Local energies for the transverse-field Ising model on a graph of five sites and eight bonds

The bonds ⟨ij⟩ are 1–2, 1–3, 2–3, 2–4, 2–5, 3–4, 3–5, 4–5. With Pauli matrices, H = Σ J ZᵢZⱼ − Σ h Xᵢ. Enclose the lowest eigenvalue E₀ for
  (a) J = 1; h = 4
  (b) J = 1 on 1–2, 1–3, 2–3 and −1 elsewhere; h = 3 on site 1, 2 on sites 2, 3 and 4 elsewhere
  (c) J = −1; h = 2

Bounds are rounded outwards (lower ones down, upper ones up). Percentages come from the rounded numbers as printed.

(a) No off-diagonal element is positive, so by Perron–Frobenius some ground state is nonnegative and has every symmetry. Up to the site permutations (2 3) and (4 5), and flipping all spins, the amplitudes (with their weights) are ψ₁ on ↑↑↑↑↑ (2), ψ₂ on ↓↑↑↑↑ (2), ψ₃ on ↑↓↑↑↑ (4), ψ₄ on ↑↑↑↓↑ (4), ψ₅ on ↓↓↑↑↑ (4), ψ₆ on ↓↑↑↓↑ (4), ψ₇ on ↑↓↓↑↑ (2), ψ₈ on ↑↓↑↓↑ (8), ψ₉ on ↑↑↑↓↓ (2). The weight w counts the configurations that share an amplitude. H is symmetric for the squared norm Σ wψ², and ⟨H⟩ = Σ wψ(Hψ)/Σ wψ². On the amplitudes, H acts as
  (Hψ)₁ = 8ψ₁ − 4ψ₂ − 8ψ₃ − 8ψ₄
  (Hψ)₂ = −4ψ₁ + 4ψ₂ − 8ψ₅ − 8ψ₆
  (Hψ)₃ = −4ψ₁ − 4ψ₅ − 4ψ₇ − 8ψ₈
  (Hψ)₄ = −4ψ₁ + 2ψ₄ − 4ψ₆ − 8ψ₈ − 4ψ₉
  (Hψ)₅ = −4ψ₂ − 4ψ₃ − 8ψ₈ − 4ψ₉
  (Hψ)₆ = −4ψ₂ − 4ψ₄ − 2ψ₆ − 4ψ₇ − 8ψ₈
  (Hψ)₇ = −8ψ₃ − 8ψ₆ − 4ψ₇ − 4ψ₉
  (Hψ)₈ = −4ψ₃ − 4ψ₄ − 4ψ₅ − 4ψ₆ − 6ψ₈
  (Hψ)₉ = −8ψ₄ − 8ψ₅ − 4ψ₇
The row sums are −12, −16, −20, −18, −20, −22, −24, −22, −20, so E₀ ≥ −24 (Gershgorin).

For any positive ψ, the lowest level is a weighted average of the entry-by-entry ratios Hψ/ψ, as the overlap of ψ with that nonnegative ground state shows. So the least ratio is a lower bound (Barta), while ⟨H⟩ is an upper bound. ψ = (3, 4, 5, 4, 5, 5, 6, 5, 5) gives Hψ = (−64, −76, −96, −84, −96, −106, −124, −106, −96), with ratios of about −21.33, −19, −19.2, −21, −19.2, −21.2, −20.67, −21.2, −19.2. The least gives E₀ ≥ −64/3 ≥ −21.3334, and ⟨H⟩ = (−384 − 608 − 1920 − 1344 − 1920 − 2120 − 1488 − 4240 − 960)/(18 + 32 + 100 + 64 + 100 + 100 + 72 + 200 + 50) = −1873/92 ≤ −20.3586.

ψ = (10, 12, 15, 14, 15, 17, 19, 17, 15) gives Hψ = (−200, −248, −312, −276, −304, −350, −392, −346, −308), with ratios of about −20, −20.67, −20.8, −19.71, −20.27, −20.59, −20.63, −20.35, −20.53. The least gives E₀ ≥ −104/5 = −20.8, and ⟨H⟩ = (−4000 − 5952 − 18720 − 15456 − 18240 − 23800 − 14896 − 47056 − 9240)/(200 + 288 + 900 + 784 + 900 + 1156 + 722 + 2312 + 450) = −9835/482 ≤ −20.4045.

Hence −20.8 ≤ E₀ ≤ −20.4045, a gap of 2.4% of the trial energy's depth below the best unsymmetrized configuration (at −4). Numerically (uncertified) E₀ ≈ −20.4091, so the lower bound has 99% of the slack.

(b) Now
  (Hψ)₁ = −2ψ₁ − 3ψ₂ − 4ψ₃ − 8ψ₄
  (Hψ)₂ = −3ψ₁ − 6ψ₂ − 4ψ₅ − 8ψ₆
  (Hψ)₃ = −2ψ₁ − 2ψ₃ − 3ψ₅ − 2ψ₇ − 8ψ₈
  (Hψ)₄ = −4ψ₁ + 4ψ₄ − 3ψ₆ − 4ψ₈ − 4ψ₉
  (Hψ)₅ = −2ψ₂ − 3ψ₃ − 2ψ₅ − 8ψ₈ − 2ψ₉
  (Hψ)₆ = −4ψ₂ − 3ψ₄ − 4ψ₇ − 4ψ₈
  (Hψ)₇ = −4ψ₃ − 8ψ₆ + 2ψ₇ − 3ψ₉
  (Hψ)₈ = −4ψ₃ − 2ψ₄ − 4ψ₅ − 2ψ₆ − 3ψ₈
  (Hψ)₉ = −8ψ₄ − 4ψ₅ − 3ψ₇ + 6ψ₉
The row sums are −17, −21, −17, −11, −17, −15, −13, −15, −9, so E₀ ≥ −21.

ψ = (5, 6, 5, 3, 5, 4, 4, 4, 3) gives Hψ = (−72, −103, −75, −48, −75, −65, −53, −66, −38), with ratios of about −14.4, −17.17, −15, −16, −15, −16.25, −13.25, −16.5, −12.67. The least gives E₀ ≥ −103/6 ≥ −17.1667, and ⟨H⟩ = (−720 − 1236 − 1500 − 576 − 1500 − 1040 − 424 − 2112 − 228)/(50 + 72 + 100 + 36 + 100 + 64 + 32 + 128 + 18) = −15.56.

ψ = (13, 18, 13, 8, 13, 11, 9, 11, 7) gives Hψ = (−196, −287, −197, −125, −203, −176, −143, −175, −101), with ratios of about −15.08, −15.94, −15.15, −15.625, −15.62, −16, −15.89, −15.91, −14.43. The least gives E₀ ≥ −16, and ⟨H⟩ = (−5096 − 10332 − 10244 − 4000 − 10556 − 7744 − 2574 − 15400 − 1414)/(338 + 648 + 676 + 256 + 676 + 484 + 162 + 968 + 98) ≤ −15.6432.

Hence −16 ≤ E₀ ≤ −15.6432, a gap of 3.7% of the trial energy's depth below the best unsymmetrized configuration (at −6). Numerically E₀ ≈ −15.6543, so the lower bound has 97% of the slack.

(c) Now
  (Hψ)₁ = −8ψ₁ − 2ψ₂ − 4ψ₃ − 4ψ₄
  (Hψ)₂ = −2ψ₁ − 4ψ₂ − 4ψ₅ − 4ψ₆
  (Hψ)₃ = −2ψ₁ − 2ψ₅ − 2ψ₇ − 4ψ₈
  (Hψ)₄ = −2ψ₁ − 2ψ₄ − 2ψ₆ − 4ψ₈ − 2ψ₉
  (Hψ)₅ = −2ψ₂ − 2ψ₃ − 4ψ₈ − 2ψ₉
  (Hψ)₆ = −2ψ₂ − 2ψ₄ + 2ψ₆ − 2ψ₇ − 4ψ₈
  (Hψ)₇ = −4ψ₃ − 4ψ₆ + 4ψ₇ − 2ψ₉
  (Hψ)₈ = −2ψ₃ − 2ψ₄ − 2ψ₅ − 2ψ₆
  (Hψ)₉ = −4ψ₄ − 4ψ₅ − 2ψ₇
The row sums are −18, −14, −10, −12, −10, −8, −6, −8, −10, so E₀ ≥ −18.

ψ = (5, 3, 2, 3, 2, 2, 2, 2, 2) gives Hψ = (−66, −38, −26, −32, −22, −20, −12, −18, −24), with ratios of about −13.2, −12.67, −13, −10.67, −11, −10, −6, −9, −12. The least gives E₀ ≥ −66/5 = −13.2, and ⟨H⟩ = (−660 − 228 − 208 − 384 − 176 − 160 − 48 − 288 − 96)/(50 + 18 + 16 + 36 + 16 + 16 + 8 + 32 + 8) = −11.24.

ψ = (18, 9, 6, 7, 5, 4, 4, 4, 5) gives Hψ = (−214, −108, −70, −84, −56, −48, −34, −44, −56), with ratios of about −11.89, −12, −11.67, −12, −11.2, −12, −8.5, −11, −11.2. The least gives E₀ ≥ −12, and ⟨H⟩ = (−7704 − 1944 − 1680 − 2352 − 1120 − 768 − 272 − 1408 − 560)/(648 + 162 + 144 + 196 + 100 + 64 + 32 + 128 + 50) = −1484/127 ≤ −11.6850.

Hence −12 ≤ E₀ ≤ −11.6850, a gap of 8.5% of the trial energy's depth below the best unsymmetrized configuration (at −8). Numerically E₀ ≈ −11.7161, so the lower bound has 90% of the slack.